The size of the ground state of a two-Gaussian nucleon–nucleon potential, from energies alone

In the continuum in three dimensions, H = −41.5∇² + V(r), in MeV and fm, with V(r) = 150e^(−1.5r²) − 240e^(−0.6r²). Without its wavefunction, bound the ground state's kinetic energy ⟨T⟩, ⟨r²⟩, ⟨1/r⟩, the density at the origin, and the polarizability α, defined by the second-order shift −½αF² under a potential Fz. Each gap is relative to the middle of its interval.

Bounds are rounded outwards (lower ones down, upper ones up), and the least transition energy Δ is rounded down. Gaps and other percentages come from the printed numbers.

Validated node counts give −26.02709 < E < −26.02708 for the ground state, and find no p level below the threshold 0. So every dipole transition costs at least Δ = 26.027. The Thomas–Reiche–Kuhn sum Σ(Eₙ − E)|⟨n|z|0⟩|² = 41.5 then gives ⟨r²⟩ ≤ 124.5/Δ ≤ 4.7835 and ⟨T⟩ ≥ 3Δ/4 ≥ 19.520 (Bertlmann–Martin).

For any f, the ground-state energy E(δ) of H + δf is concave in δ, with slope ⟨f⟩ at 0. So ⟨f⟩ lies between (E(δ) − E)/δ and (E − E(−δ))/δ, which need only lower bounds on E(±δ) and the upper bound on E. A numerical wavefunction was used to choose the size of δ, but any δ gives valid bounds.

For f = T, which changes the mass:
δ | E(δ) above | lower | E(−δ) above | upper | gap
0.1 | −22.624 | 34.0 | −29.804 | 37.8 | 11%
0.02 | −25.31793 | 35.45 | −26.75114 | 36.21 | 2.1%
0.004 | −25.88408 | 35.75 | −26.17070 | 35.91 | 0.45%

For f = r², H − δf is unbounded below, which gives no upper bound:
δ | E(δ) above | lower
1 | −23.358 | 2.66
0.2 | −25.46645 | 2.803
0.04 | −25.91351 | 2.839

For f = 1/r:
δ | E(δ) above | lower | E(−δ) above | upper | gap
5 | −21.6684 | 0.871 | −30.5212 | 0.899 | 3.2%
1 | −25.14448 | 0.8826 | −26.91511 | 0.8881 | 0.62%
0.2 | −25.85013 | 0.8847 | −26.20426 | 0.8859 | 0.14%

For f = V′ = 18r(16e^(−0.6r²) − 25e^(−1.5r²)):
δ | E(δ) above | lower | E(−δ) above | upper | gap
0.05 | −23.67105 | 47.12 | −28.41673 | 47.80 | 1.4%
0.01 | −25.55313 | 47.39 | −26.50239 | 47.54 | 0.32%
0.002 | −25.93219 | 47.445 | −26.12204 | 47.480 | 0.074%

From ⟨T⟩ ≤ 35.91, Heisenberg's inequality gives ⟨r²⟩ ≥ 93.375/⟨T⟩ ≥ 2.6002, and its Coulomb version gives ⟨1/r⟩ ≤ √(⟨T⟩/41.5) ≤ 0.93022. The first is exact for a Gaussian and the second for an exponential. At the uncertified true values, ⟨T⟩ ≈ 35.827, ⟨r²⟩ ≈ 2.8495 and ⟨1/r⟩ ≈ 0.88532, these two inequalities miss by 8.5% and 4.9%, while the sum rule misses ⟨r²⟩ by 68% and ⟨T⟩ by 46%.

Altogether 2.839 ≤ ⟨r²⟩ ≤ 4.7835. Since α = 2Σ|⟨n|z|0⟩|²/(Eₙ − E), Cauchy–Schwarz with the sum rule gives α ≥ ⟨r²⟩²/186.75 ≥ 0.043 (Kirkwood), and replacing each denominator by Δ gives α ≤ 2⟨r²⟩/(3Δ) ≤ 0.123. By Schwinger's identity, |ψ(0)|² = ⟨V′⟩/(166π) is between 0.090977 and 0.091045.

The same steps for other parameters, each with its own small δ:
- V = 150e^(−1.5r²) − 180e^(−0.6r²) has Δ = 8.0113 and 6.008 ≤ ⟨T⟩ ≤ 20.02, so 4.664 ≤ ⟨r²⟩ ≤ 15.55, which miss the uncertified 5.9406 by 21% and 162%. Concavity gives ⟨r²⟩ ≥ 5.897, so 0.186 ≤ α ≤ 1.30.
- V = 200e^(−1.5r²) − 180e^(−0.6r²) has Δ = 4.2394 and 3.179 ≤ ⟨T⟩ ≤ 14.02, so 6.660 ≤ ⟨r²⟩ ≤ 29.37, which miss the uncertified 9.4870 by 30% and 210%. Concavity gives ⟨r²⟩ ≥ 9.420, so 0.475 ≤ α ≤ 4.62.
- V = 200e^(−1.5r²) − 240e^(−0.6r²) has Δ = 18.785 and 14.08 ≤ ⟨T⟩ ≤ 29.17, so 3.201 ≤ ⟨r²⟩ ≤ 6.628, which miss the uncertified 3.5788 by 11% and 85%. Concavity gives ⟨r²⟩ ≥ 3.566, so 0.0680 ≤ α ≤ 0.236.